Be³⁺ in a spherical cavity with a harmonic potential: local-energy bounds

In atomic units, H = −½∇² − 4/r + 8r² acts in the 3D continuum region r < 0.5, with ψ = 0 at r = 0.5. Bound E, the lowest level with ℓ = 1, from both sides. Levels are counted within that sector.

Bounds, including intermediate ones, are rounded outwards (lower ones down, upper ones up). Gaps and shortfalls come from the printed numbers.

The term 8r² is at least 0. Removing the wall at r = 0.5 lowers every level, to the Coulomb level n = 1 + 1 = 2, so E ≥ −4²/(2·2²) = −2.000. A share 0.22 of the kinetic energy holds −4/r above its level n = 2, −2/0.22. The other 0.78 sees the empty cavity, whose lowest level exceeds 40.38, so E ≥ 0.78·40.38 − 2/0.22 ≥ 22.40. The tangent 4/r ≤ (11/32)/r² + 128/11 turns the empty cavity's Bessel order 3/2 into 5/4. That function's first positive zero exceeds 4.165, so E ≥ 4.165²/0.5 − 128/11 ≥ 23.05.

Put r = ½x and write the radial function as r f(x). On 0 < x < 1,
  Hf = [−2x f″ − 8f′ − (8 − 2x³)f]/x.
The boundary condition is f(1) = 0. If f > 0 inside, E lies between the extremes of the local energy e = Hf/f (Barta). For e to stay finite, f needs f′(0) = −f(0) (the cusp) and f″(1) = −4f′(1).

For f = a₀ + a₁x + a₂x² + a₃x³ that means a₀ + a₁ = 0, a₀ + a₁ + a₂ + a₃ = 0 and 2a₁ + 5a₂ + 9a₃ = 0, so f = 2 − 2x − x² + x³ = (1 − x)(2 − x²). Then e = (36 + 8x + 4x² − 2x⁴)/(2 − x²), which is least at x = 0 and greatest at x = 1, so 18 ≤ E ≤ 46.

Degree 4 allows:
  f = (1 − x)(5 − 5x² + 2x³) = 5 − 5x − 5x² + 7x³ − 2x⁴,
  f′ = −5 − 10x + 21x² − 8x³,
  f″ = −10 + 42x − 24x²,
  x·Hf = 140x − 212x² + 66x³ + 6x⁴ − 10x⁵ + 14x⁶ − 4x⁷,
  e = (140 − 72x − 6x² − 10x⁴ + 4x⁵)/(5 − 5x² + 2x³).
Expand both polynomials in x^j(1 − x)^(5 − j):
j | numerator | denominator | ratio
0 | 140 | 5 | 28.00
1 | 628 | 25 | 25.12
2 | 1106 | 45 | 24.58
3 | 950 | 37 | 25.68
4 | 384 | 14 | 27.43
5 | 56 | 2 | 28.00
The denominators are positive, so f has no other zero and e is a weighted mean of the ratios. Rows 2 and 0, rounded outwards, prove 24.57 ≤ E ≤ 28.00. Subdivision sharpens that to 25.41 ≤ E ≤ 28.01, with e least near x = 0.41.

Degree 8 does better:
  f = (1 − x)(125 − 112x² + 3x³ + 43x⁴ − 2x⁵ − 11x⁶ + 3x⁷) = 125 − 125x − 112x² + 115x³ + 40x⁴ − 45x⁵ − 9x⁶ + 14x⁷ − 3x⁸,
  f′ = −125 − 224x + 345x² + 160x³ − 225x⁴ − 54x⁵ + 98x⁶ − 24x⁷,
  f″ = −224 + 690x + 480x² − 900x³ − 270x⁴ + 588x⁵ − 168x⁶,
  x·Hf = 3240x − 3244x² − 2910x³ + 3030x⁴ + 1108x⁵ − 1658x⁶ + 496x⁷ − 66x⁸ − 18x⁹ + 28x¹⁰ − 6x¹¹,
  e = (3240 − 4x − 2914x² + 116x³ + 1224x⁴ − 434x⁵ + 62x⁶ − 4x⁷ − 22x⁸ + 6x⁹)/(125 − 112x² + 3x³ + 43x⁴ − 2x⁵ − 11x⁶ + 3x⁷).
Expand both polynomials in x^j(1 − x)^(9 − j):
j | numerator | denominator | ratio
0 | 3240 | 125 | 25.9200
1 | 29156 | 1125 | 25.9164
2 | 113694 | 4388 | 25.9102
3 | 251766 | 9719 | 25.9045
4 | 348742 | 13459 | 25.9114
5 | 313396 | 12088 | 25.9262
6 | 182832 | 7051 | 25.9299
7 | 66892 | 2581 | 25.9171
8 | 13966 | 539 | 25.9109
9 | 1270 | 49 | 25.9184
Rows 3 and 6, rounded outwards, prove 25.9045 ≤ E ≤ 25.9300. Subdivision sharpens that to 25.9116 ≤ E ≤ 25.9210, with e least near x = 0.29.

The next level in the sector is Δ ≈ 75.1 higher. Polynomials fitted to flatten e about a numerical solution's energy, checked exactly, give:
degree | lower | upper | gap/Δ | seconds
5 | 25.3 | 26.6 | 0.017 | 0.007
7 | 25.904 | 25.931 | 3.6e-4 | 0.01
9 | 25.91723 | 25.91758 | 4.7e-6 | 0.02
11 | 25.9174003 | 25.9174036 | 4.4e-8 | 0.02

At E ≈ 25.92 the eigenfunction's series begins 1 − x − 0.896x² + 0.919x³ + 0.319x⁴ − 0.355x⁵, and f/125 begins 1 − x − 0.896x² + 0.92x³ + 0.32x⁴ − 0.36x⁵. The printed f of degree 8 has ⟨r⟩ ≈ 0.2845, against 0.2845 for the eigenfunction (both uncertified). Its bounds are 1.3e-4 Δ apart, while its mean energy is only 1.3e-9 Δ above E (from unrounded values). The comparison bounds fall short of the best upper bound by 0.37 Δ (free atom), 0.047 Δ (shared kinetic energy) and 0.038 Δ (inverse-square tangent).

Local-energy bounds on the same level with ∂ψ/∂r = −σψ at r = 0.5:
σ | lower | upper
0 | −0.713 | −0.712
2 | 5.010 | 5.011
20 | 20.091 | 20.092
∞ (ψ = 0) | 25.917 | 25.918
The level crosses zero between σ = 0 and 2.